Sharing out the kinetic energy in Li₂H₅¹⁰⁺ as a piece of the triangular lattice

Nuclei 1–7, of charges 3, 1, 1, 1, 1, 1, 3, are fixed in the xy plane at (0,3), (1,0), (1,2), (2,1), (3,0), (3,2) and (4,3), with x in units of 0.4 and y in units of 0.4√3. An electron in ℝ³, at distances r₁, …, r₇ from them, has H = −½Δ − 3/r₁ − 1/r₂ − … − 1/r₆ − 3/r₇ in atomic units. How well do fragments of fewer than 7 nuclei bound its ground energy E from below?

Bounds are rounded outwards (lower ones down, upper ones up). Gaps, and the percentages of them closed, come from the printed bounds.

The point group C₂v makes the sites within {1,7}, {2,5} and {3,6} equivalent. The distances are
site | to 1 | to 2 | to 3 | to 4 | to 5 | to 6 | to 7
1 | 0 | 2.12 | 0.8 | 1.6 | 2.4 | 1.39 | 1.6
2 | 2.12 | 0 | 1.39 | 0.8 | 0.8 | 1.6 | 2.4
3 | 0.8 | 1.39 | 0 | 0.8 | 1.6 | 0.8 | 1.39
4 | 1.6 | 0.8 | 0.8 | 0 | 0.8 | 0.8 | 1.6

If H is an average of Hamiltonians with charges on fewer sites, E is at least the average of their ground energies, since H's ground state is a trial state for each of these fragments. If each fragment's weight is shared among its images under C₂v, it's enough to match the total charges 6 on {1,7}, 2 on {2,5}, 2 on {3,6} and 1 on {4}. Single atoms do best with charge 11 each and the weights 6/11, 2/11, 2/11 and 1/11, which gives E ≥ −60.5. For more sites, a search with linear programs picks weights, and charges in steps of 0.5. Beyond pairs it skips some sets of sites, favouring the most spread out. Pairs are certified in spheroidal coordinates, larger fragments by Birman–Schwinger.

With nearest-neighbour pairs:
−½Δ − 7.5/r₁ − 2.5/r₃ (sites 0.8 apart) ≥ −31.27, weight 4/5
−½Δ − 7.5/r₂ − 7.5/r₄ (sites 0.8 apart) ≥ −38.18, weight 2/15
−½Δ − 7.5/r₂ − 7.5/r₅ (sites 0.8 apart) ≥ −38.18, weight 1/15
The charges add up: (4/5)(7.5) = 6 on {1,7}; (2/15)(7.5) + (1/15)(15) = 2 on {2,5}; (4/5)(2.5) = 2 on {3,6}; (2/15)(7.5) = 1 on {4}. So E ≥ −(4/5)(31.27) − (2/15)(38.18) − (1/15)(38.18) ≥ −32.66.

With all pairs:
−½Δ − 5.5/r₁ − 5.5/r₄ (sites 1.6 apart) ≥ −18.61, weight 2/11
−½Δ − 5.5/r₁ − 5.5/r₅ (sites 2.4 apart) ≥ −17.42, weight 4/11
−½Δ − 5.5/r₁ − 5.5/r₆ (sites 1.39 apart) ≥ −19.20, weight 4/11
−½Δ − 5.5/r₁ − 5.5/r₇ (sites 1.6 apart) ≥ −18.61, weight 1/11
The charges add up: (2/11)(5.5) + (4/11)(5.5) + (4/11)(5.5) + (1/11)(11) = 6 on {1,7}; (4/11)(5.5) = 2 on {2,5}; (4/11)(5.5) = 2 on {3,6}; (2/11)(5.5) = 1 on {4}. So E ≥ −(2/11)(18.61) − (4/11)(17.42) − (4/11)(19.20) − (1/11)(18.61) ≥ −18.40.

With triples:
−½Δ − 3.5/r₁ − 3.5/r₂ − 3.5/r₆ (sites 2.12, 1.39, 1.6 apart) ≥ −11.12, weight 17/42
−½Δ − 3.5/r₁ − 3.5/r₂ − 3.5/r₇ (sites 2.12, 1.6, 2.4 apart) ≥ −10.21, weight 1/6
−½Δ − 4/r₁ − 3.5/r₃ − 4.5/r₇ (sites 0.8, 1.6, 1.39 apart) ≥ −16.09, weight 1/6
−½Δ − 3.5/r₁ − 3.5/r₄ − 3.5/r₇ (sites 1.6, 1.6, 1.6 apart) ≥ −10.98, weight 2/21
−½Δ − 4/r₁ − 4/r₄ − 4/r₇ ≥ −13.39, weight 1/6
The charges add up: (17/42)(3.5) + (1/6)(7) + (1/6)(8.5) + (2/21)(7) + (1/6)(8) = 6 on {1,7}; (17/42)(3.5) + (1/6)(3.5) = 2 on {2,5}; (17/42)(3.5) + (1/6)(3.5) = 2 on {3,6}; (2/21)(3.5) + (1/6)(4) = 1 on {4}. So E ≥ −(17/42)(11.12) − (1/6)(10.21) − (1/6)(16.09) − (2/21)(10.98) − (1/6)(13.39) ≥ −12.17.

With quadruples:
−½Δ − 3/r₁ − 3/r₂ − 2.5/r₆ − 2.5/r₇ (sites 2.12, 1.39, 1.6, 1.6, 2.4, 0.8 apart) ≥ −10.70, weight 2/5
−½Δ − 3.5/r₁ − 2.5/r₂ − 3/r₆ − 2.5/r₇ ≥ −12.12, weight 1/7
−½Δ − 3.5/r₁ − 3/r₂ − 3/r₆ − 2.5/r₇ ≥ −12.40, weight 1/7
−½Δ − 3/r₁ − 2/r₃ − 0.5/r₅ − 3/r₆ (sites 0.8, 2.4, 1.39, 1.6, 0.8, 1.39 apart) ≥ −10.55, weight 1/35
−½Δ − 3.5/r₁ − 3.5/r₄ − 3.5/r₇ (sites 1.6, 1.6, 1.6 apart) ≥ −10.98, weight 2/7
The charges add up: (2/5)(5.5) + (1/7)(6) + (1/7)(6) + (1/35)(3) + (2/7)(7) = 6 on {1,7}; (2/5)(3) + (1/7)(2.5) + (1/7)(3) + (1/35)(0.5) = 2 on {2,5}; (2/5)(2.5) + (1/7)(3) + (1/7)(3) + (1/35)(5) = 2 on {3,6}; (2/7)(3.5) = 1 on {4}. So E ≥ −(2/5)(10.70) − (1/7)(12.12) − (1/7)(12.40) − (1/35)(10.55) − (2/7)(10.98) ≥ −11.23.

All 7 nuclei together, with 12 Sturmian shells each, give −10.602 ≤ E ≤ −10.513 in 2.0 s. Gaps are measured from −10.513.
fragments | site sets tried | lower | gap/(−E) | previous gap closed | added time
atoms | 4 | −60.5 | 475% | – | –
nearest-neighbour pairs | 5 | −32.66 | 211% | 56% | 0.4 s
all pairs | 12 | −18.40 | 75% | 64% | 0.3 s
triples | 14 | −12.17 | 16% | 79% | 30 s
quadruples | 11 | −11.23 | 6.8% | 57% | 35 s

By weight, the chosen pairs are 1.81 apart, against 1.38 over all 21 pairs. Searching again without one pair and its equivalents takes −18.40 to −20.92 for {1,7}, −19.11 for {1,4}, −18.61 for {1,6} and −18.51 for {1,5}. The pair bound lets each fragment choose its own state, with these uncertified moments:
state | ⟨−½Δ⟩ | ⟨1/r⟩ at 1,7 | ⟨1/r⟩ at 2,5 | ⟨1/r⟩ at 3,6 | ⟨1/r⟩ at 4
{1,4}, charges 5.5, 5.5 | 14.9 | 3.04 | – | – | 3.04
{1,5}, charges 5.5, 5.5 | 15.1 | 2.96 | 2.96 | – | –
{1,6}, charges 5.5, 5.5 | 14.6 | 3.07 | – | 3.07 | –
{1,7}, charges 5.5, 5.5 | 14.9 | 3.04 | – | – | –
all 7 | 3.3 | 1.57 | 0.523 | 1.32 | 0.832
On average they pay 14.9 of kinetic energy for 33.3 of attraction, where the real state pays 3.3 for 13.8.

The nuclei repel by at least 36.73, so the −32.66 from nearest-neighbour pairs, unlike the atoms' bound, puts this geometry above −4.5, the energy of Li²⁺ and 6 distant bare nuclei.